Is there a complete gap above band 1 of a body-centred orthorhombic lattice with space group Immm?

An atom in the infinite continuum has H = −∇² + V with

V = 2 cos x cos y + cos x cos z.

The coordinates are the phases bᵢ·r of the conventional cell's reciprocal basis, so ∇² = ∂x² + 1.5∂y² + 2∂z², with energies in units of ħ²b₁²/2m. Reciprocal vectors G = (h, j, l) have integer entries with h + j + l even, and |G|² = h² + 1.5j² + 2l². Bound Δ = min E₂(k) − max E₁(k), over the whole Brillouin zone of the primitive cell.

Bounds are rounded outwards (lower ones down, upper ones up), and squared distances are rounded up. Percentages and bounds on Δ come from the printed numbers, unless marked “before rounding” or “by slope”.

Term by term, V ≥ v = −(2×1 + 1×1) = −3. Treated as separate oscillators (uncertified), the wells give Δ ≈ 2.0.

well at (in units of π) | per primitive cell | V | curvatures κ | quanta √(2κ) | lowest level
(1, 0, 0) | 1 | −3.00 | 2.00, 3.00, 3.00 | 2.00, 2.45, 2.45 | 0.45

Symmetry and time reversal leave 1/8 of the zone, a polyhedron with corners Γ = (0, 0, 0), (1, 0, 0), (1, 1/6, 0), (0, 5/6, 0), (1, 0, 1/4), (1/2, 1/2, 1/2), (0, 0, 3/4), (1, 1/6, 1/4), (0, 5/6, 1/4) and (0, 1/6, 3/4), where |k|² ≤ 7/6. Plane waves up to a cutoff give upper bounds. On the rest H(k) ≥ d(G) = (|G| − |k|max)² − 3. If every d exceeds 2.1, subtracting Σ V|G⟩⟨G|V/(d − 2.1) over them (Schur) gives a lower matrix, whose levels below 2.1 are lower bounds at every k. Where a coarse search puts the edges, the two matrices give:

G² up to | waves | least d | E₁ at (1, 0, 1/4) | E₂ at (1/2, 0, 1/2)
8 | 27 | (√9 − 1.08)² − 3 ≈ 0.7 | ≤ 0.064, no lower bound | ≤ 0.601, no lower bound
14.5 | 67 | (√15.5 − 1.08)² − 3 ≈ 5.2 | [0.0011, 0.0058] | [0.5796, 0.5815]
24 | 151 | (√25 − 1.08)² − 3 ≈ 12.4 | [0.003873, 0.003891] | [0.580736, 0.580745]

With 151 waves, the symmetry points and corners (not all listed) show that Δ ≤ 0.581 − 0.003 = 0.578:

k | levels for V = 0 | E₁ | E₂
Γ | 0, 5/2 (×4) | [−0.483, −0.482] | [1.987, 1.988]
(1/2, 1/2, 0) | 5/8 (×2) | [−0.243, −0.242] | [0.808, 0.809]
(1/2, 0, 1/2) | 3/4 (×2) | [−0.067, −0.066] | [0.580, 0.581]
(0, 1/2, 1/2) | 7/8 (×2) | [−0.016, −0.015] | [0.605, 0.606]
(1, 0, 0) | 1 (×2) | [−0.050, −0.049] | [0.859, 0.861]
(1, 0, 1/4) | 9/8 (×3) | [0.003, 0.004] | [0.887, 0.888]

In between, use that H(k) − |k|² is affine in k. Cut the domain into nine cells and freeze the lowest state of each centre. Its energy is at least E₁ and convex in k, so the corners prove E₁ ≤ 0.487:

corners (worst 6 cells) | top Ritz value there
Γ, (1, 0, 1/4), (1/2, 1/2, 1/2), (0, 1/6, 3/4) | −0.199, 0.376, 0.293, 0.487
Γ, (1/2, 1/2, 1/2), (0, 5/6, 1/4), (0, 1/6, 3/4) | −0.174, 0.279, 0.328, 0.476
Γ, (1, 0, 1/4), (0, 0, 3/4), (0, 1/6, 3/4) | −0.213, 0.454, 0.389, 0.420
Γ, (1, 1/6, 0), (0, 5/6, 0), (0, 5/6, 1/4) | −0.178, 0.351, 0.172, 0.285
Γ, (1, 1/6, 0), (1/2, 1/2, 1/2), (0, 5/6, 1/4) | −0.162, 0.271, 0.262, 0.339
Γ, (1, 1/6, 0), (1/2, 1/2, 1/2), (1, 1/6, 1/4) | −0.077, 0.140, 0.286, 0.208

For E₂, cut the domain afresh, and in each cell add to the lower matrix a large multiple of the projector on the centre's lowest state. That has rank one, so the least eigenvalue μ is still at most E₂. For any point c, μ − |k − c|² is concave in k, so its least value at the corners bounds the whole cell. With rounded entries this gives E₂ ≥ 0.179:

corners (worst 6 cells) | μ there | c | squared distance to c | least difference
Γ, (1, 0, 1/4), (1/2, 1/2, 1/2), (0, 1/6, 3/4) | 1.824, 0.701, 0.572, 0.451 | (0.42, 0.1, 0.54) | 0.775, 0.520, 0.250, 0.272 | 0.179
Γ, (1, 0, 1/4), (0, 0, 3/4), (0, 1/6, 3/4) | 1.830, 0.666, 0.526, 0.480 | (0.44, 0.09, 0.53) | 0.768, 0.483, 0.303, 0.300 | 0.180
Γ, (1, 1/6, 0), (0, 5/6, 0), (0, 5/6, 1/4) | 1.819, 0.611, 0.844, 0.747 | (0.54, 0.47, 0.12) | 0.652, 0.379, 0.519, 0.524 | 0.223
Γ, (1, 1/6, 0), (1/2, 1/2, 1/2), (0, 5/6, 1/4) | 1.799, 0.641, 0.489, 0.754 | (0.54, 0.47, 0.15) | 0.668, 0.395, 0.248, 0.510 | 0.241
Γ, (1/2, 1/2, 1/2), (0, 5/6, 1/4), (0, 1/6, 3/4) | 1.789, 0.573, 0.843, 0.476 | (0.04, 0.4, 0.58) | 0.915, 0.240, 0.502, 0.142 | 0.333
Γ, (1, 1/6, 0), (1/2, 1/2, 1/2), (1, 1/6, 1/4) | 1.724, 0.719, 0.506, 0.802 | (0.69, 0.37, 0.31) | 0.874, 0.351, 0.134, 0.166 | 0.368

Conversely, E₁ ≥ 0.0114 at (0, 0, 21/32), found by the bisection below, and E₂ ≤ 0.580745 at (1/2, 0, 1/2), so Δ ≤ 0.569345. The slack is the distance to that, as a share of its size. Now bisect the worst cell repeatedly, each half keeping its parent's bound if that is better. Here the corner values and distances aren't rounded. For comparison, the last column uses only that √(E + 3) has slope at most 1 in k, with at least as many cells.

cells | max E₁ ≤ | min E₂ ≥ | Δ ≥ | slack | time | Δ ≥, by slope
9 + 9 | 0.487 | 0.180 | −0.307 | 154% | 0.1 s | −4.901
40 + 40 | 0.261 | 0.442 | 0.181 | 68% | 0.7 s | −3.156
200 + 200 | 0.084 | 0.552 | 0.468 | 18% | 4.4 s | −1.271
800 + 800 | 0.0189 | 0.5806 | 0.5617 | 1.3% | 24 s | −0.423

So 0.5617 ≤ Δ ≤ 0.569345, and the gap is complete. Before rounding, the cutoff's uncertainty in the two levels behind the upper bound makes up under 1% of this interval. Discarding the cells whose bounds rule them out puts the minimum within 0.16 of (1/2, 0, 1/2), up to symmetry. The symmetry points and corners alone overestimate Δ by at least 0.58 − 0.004 − 0.5694 = 0.0066. The oscillator estimate is about 3.5 to 3.6 times the gap.

The same proof at other depths gives:

V scaled by | max E₁ | min E₂ | Δ
0.25 | [0.957, 1.033] | [0.712, 0.729] | [−0.321, −0.228]
0.5 | [0.685, 0.770] | [0.712, 0.758] | [−0.058, 0.073]
0.75 | [0.361, 0.439] | [0.655, 0.688] | [0.216, 0.327]
1 | [0.0114, 0.0189] | [0.5806, 0.580745] | [0.5617, 0.569345]

The gap opens between 0.25 and 0.75 times this depth.